Barta's bound for the XY model on a ring of 5 with a dangling site on each vertex

For 10 spins 1/2, H = Σ (−SᵢˣSⱼˣ − SᵢʸSⱼʸ) over 10 bonds: 1–2, 1–5, 1–6, 2–3, 2–7, 3–4, 3–8, 4–5, 4–9, 5–10. Bound the lowest energy E with total Sᶻ = 0, and the step from E to the lowest energy with Sᶻ = 1.

Bounds are rounded outwards (lower ones down, upper ones up) unless marked “about”. Errors and the step's range come from the printed bounds.

Every exchange element is −1/2, though the graph has odd loops, so E ≥ min Hψ/ψ for any ψ > 0 on the 252 configurations with 5 spins down. If a counts antiparallel bonds, ψ = 1 has Hψ/ψ = −0.5a. As a is at most 9 and averages 10×2×5×5/(10×9) = 50/9, −4.5 ≤ E ≤ −2.777.

Take ψ = tᵃ with t = 1.12. Exchanging an antiparallel bond's spins adds −½t^(the change in a) to the diagonal energy. The worst configuration at each a:
a | configurations | down spins of the worst | Hψ/ψ
9 | 10 | {2,4,5,6,8} | −½(2 + 5t⁻² + 2t⁻⁴) ≥ −3.629
7 | 80 | {3…7} | −½(t² + 6) ≥ −3.628
5 | 132 | {1…5} | −½(5t²) ≥ −3.136
3 | 30 | {1,2,3,6,8} | −½(2t⁴ + t²) ≥ −2.201
So E ≥ −3.629. Raising t worsens the row a = 7, and lowering it a = 9. Numerically, those values of a hold 52% and 21% of the true state's weight.

For comparison, a star of d bonds with Sᶻ = m has its lowest level at −Δ/4 − ½√((d+1)²/4 + (Δ² − 1)m²) if |m| ≤ (d − 1)/2, where Δ = 0 is the zz coupling. Its polarized states, at Δd/4, lie higher. H is half the sum of the stars of 1 and 3 bonds around every site, with the minima −2/4 and −4/4, so E ≥ ½(−5×0.5 − 5×1) = −3.75.

The eigenvector certifies −3.11665 ≤ E ≤ −3.11664. Barta's and Rayleigh's bounds, each optimized, with parameters counted after symmetry and errors relative to that upper end:
  tᵃ (1 parameter): −3.628 (16%) and −3.018 (3.2%)
  a factor per bond (2 parameters): −3.314 (6.3%) and −3.074 (1.4%)
  + pairs at distance 2 (4 parameters): −3.207 (2.9%) and −3.096 (0.66%)
  + all pairs (5 parameters): −3.200 (2.7%) and −3.1074 (0.30%)
Rayleigh's best t is about 1.251, and at its unrounded value Barta's bound is about −3.9.

With 4 spins down, such functions give [−3.047, −2.975]. So by them alone the step lies between −3.047 + 3.1074 = 0.0604 and −2.975 + 3.2 = 0.225. That sector's eigenvector certifies [−2.97849, −2.97848], and the two eigenvectors narrow the difference to [0.13815, 0.13817].